Eleven strictly correlated electrons in a Gaussian cloud with a Gaussian core

In continuous three-dimensional space, eleven electrons have a density ρ that is the sum of a part ∝ exp(−r²), holding 1, and a part ∝ exp(−r²/4), holding 10. Pairs at distance d repel with w = exp(−d/2)/d. V is the least mean repulsion of any plan, a joint distribution of the 11 positions with density ρ.

Bounds on V are rounded outwards (lower ones down, upper ones up), and percentages come from the printed numbers unless stated otherwise.

A first bound uses only ∫r²ρ = 1·1.5 + 10·6 = 61.5. As Σ_{i<j} d² = 11Σ|r_i|² − |Σr_i|², the mean d² of the 55 pairs is at most (1/5)·61.5 = 12.3, and since w is falling and convex in d², V is at least 55 times w at that d²: V ≥ 2.71.

Upper bounds. The mean number N(r) within r is 1, 2, … at r = 0.917, 1.23, 1.48, 1.72, 1.95, 2.18, 2.43, 2.71, 3.05, 3.54. Cut ρ into 2200 thin shells of equal weight, deal them into 200 equally likely configurations, optimize each one's angles and rotate it at random. Placing electrons at N(r) = t, 1 + t, 2 + t, … for 0 < t < 1 gives V ≤ 5.0014, the zigzag t, 2 − t, 2 + t, 4 − t, 4 + t, … gives 4.9668, and annealing the deal gives 4.9607 (24 s).

Lower bounds. Suppose w ≥ g = u(r) + u(r′) + Σ_{l≤L} K_l(r, r′) P_l(cos θ) at all radii and mutual angles θ, where each kernel K_l is positive semidefinite. Summed over all pairs and self-pairs, its term is a sum of squared multipole moments, which average at least those of ρ (zero for l > 0). So V ≥ 10∫ρu + ½∬ρρK₀ − ½Σ∫ρK_l(r, r). A semidefinite program finds g in 20 radial splines, and interval arithmetic checks it everywhere, lowering it slightly where needed. Gaps to the best plan are relative to its repulsion:
L | unknowns | V ≥ | gap | time | g at r = r′ = 2.1
0 | 210 | 2.4322 | 51% | 5 s | 0.0292
1 | 420 | 4.3837 | 12% | 8 s | 0.0747 + 0.0716 cos θ
2 | 630 | 4.8152 | 2.9% | 9 s | 0.0957 + 0.1072 cos θ + 0.0406 P₂
3 | 840 | 4.9413 | 0.39% | 12 s | 0.1099 + 0.1332 cos θ + 0.0699 P₂ + 0.0217 P₃
4 | 1050 | no gain | 0.39% | 16 s | 0.1100 + 0.1335 cos θ + 0.0702 P₂ + 0.0218 P₃
Terms of g under 0.00005 in size are left out.

So 4.9413 ≤ V ≤ 4.9607. What follows is uncertified. In the best plan, multipole fluctuations account for 4% of the unrounded gap (l = 1), 5% (l = 2) and 2% (l = 3). The rest is any other l, w − g on the plan's pairs, and discretization.

The bound's derivative approximates the Kantorovich potential v = δV/δρ; a trap −v would balance the repulsion. The last three columns are averages over the best plan, for an electron at r and for the count within r:
r | N(r) | ρ | v − v(4.4) | outward force | distance to nearest neighbour | count's variance
0.51 | 0.21 | 0.35 | 1.81 | 0.43 | 1.6 | 0.16
0.75 | 0.59 | 0.30 | 1.69 | 0.58 | 1.7 | 0.24
1.1 | 1.56 | 0.22 | 1.47 | 0.70 | 1.7 | 0.25
1.4 | 2.67 | 0.16 | 1.25 | 0.73 | 1.7 | 0.55
1.7 | 3.93 | 0.12 | 1.04 | 0.69 | 1.8 | 0.08
1.9 | 4.80 | 0.096 | 0.908 | 0.65 | 1.9 | 0.30
2.2 | 6.08 | 0.068 | 0.724 | 0.57 | 2.0 | 0.74
2.5 | 7.27 | 0.047 | 0.563 | 0.49 | 2.2 | 0.43
2.8 | 8.30 | 0.032 | 0.426 | 0.42 | 2.3 | 0.48
3.2 | 9.37 | 0.017 | 0.277 | 0.33 | 2.6 | 0.33
3.8 | 10.35 | 0.0061 | 0.112 | 0.22 | 3.1 | 0.52
4.4 | 10.79 | 0.0018 | 0 | 0.15 | 3.4 | 0.17

How closely the rounded series for g follow w at r = r′ = 2.1 (rounded and not yet lowered, they can slightly exceed it):
θ | w | L = 1 | L = 2 | L = 3
15° | 1.3868 | 0.1439 | 0.2358 | 0.3189
30° | 0.5342 | 0.1367 | 0.2139 | 0.2760
45° | 0.2785 | 0.1253 | 0.1817 | 0.2177
60° | 0.1666 | 0.1105 | 0.1442 | 0.1583
75° | 0.1089 | 0.0932 | 0.1072 | 0.1090
90° | 0.0763 | 0.0747 | 0.0754 | 0.0750
105° | 0.0567 | 0.0562 | 0.0517 | 0.0550
120° | 0.0446 | 0.0389 | 0.0370 | 0.0441
150° | 0.0324 | 0.0127 | 0.0282 | 0.0312
180° | 0.0292 | 0.0031 | 0.0291 | 0.0249

Each program's dual is a relaxed pair distribution. In any plan 11 + 2⟨Σ_{i<j} P_l(cos θ)⟩ is a mean square, but these distributions need to keep it nonnegative only for l ≤ L:
l | L = 1 | L = 2 | L = 3 | plan
1 | 0.5 | 0.02 | 0.04 | 0.1
2 | −40 | 2.0 | 1.7 | 1.6
3 | 25 | −28 | 1.8 | 1.2
4 | 44 | 51 | 0.6 | 3
5 | −5 | −1.2 | 35 | 32
6 | −10 | 27 | 10 | 13

Some of the plan's configurations, as radii and angles from the outermost, with their repulsion before rounding:
4.2 at 0°, 4.0 at 80°, 2.5 at 117°, 2.4 at 138°, 2.0 at 70°, 2.0 at 114°, 1.7 at 58°, 1.7 at 133°, 1.6 at 65°, 1.2 at 43°, 0.40 at 138°: repulsion 4.96
4.7 at 0°, 3.3 at 75°, 2.6 at 145°, 2.6 at 133°, 2.2 at 71°, 2.1 at 65°, 1.8 at 93°, 1.6 at 76°, 1.4 at 132°, 1.2 at 19°, 0.59 at 123°: repulsion 4.94
3.8 at 0°, 3.2 at 74°, 3.0 at 151°, 2.7 at 118°, 2.3 at 77°, 2.0 at 110°, 1.9 at 64°, 1.5 at 132°, 1.4 at 63°, 1.1 at 37°, 0.70 at 133°: repulsion 4.97
3.4 at 0°, 3.3 at 151°, 3.0 at 73°, 2.7 at 115°, 2.4 at 78°, 2.1 at 113°, 1.8 at 65°, 1.5 at 133°, 1.3 at 63°, 1.0 at 42°, 0.80 at 136°: repulsion 4.97
3.6 at 0°, 3.1 at 148°, 2.9 at 137°, 2.8 at 72°, 2.4 at 76°, 2.2 at 72°, 1.8 at 89°, 1.6 at 78°, 1.3 at 131°, 0.92 at 131°, 0.88 at 10°: repulsion 4.97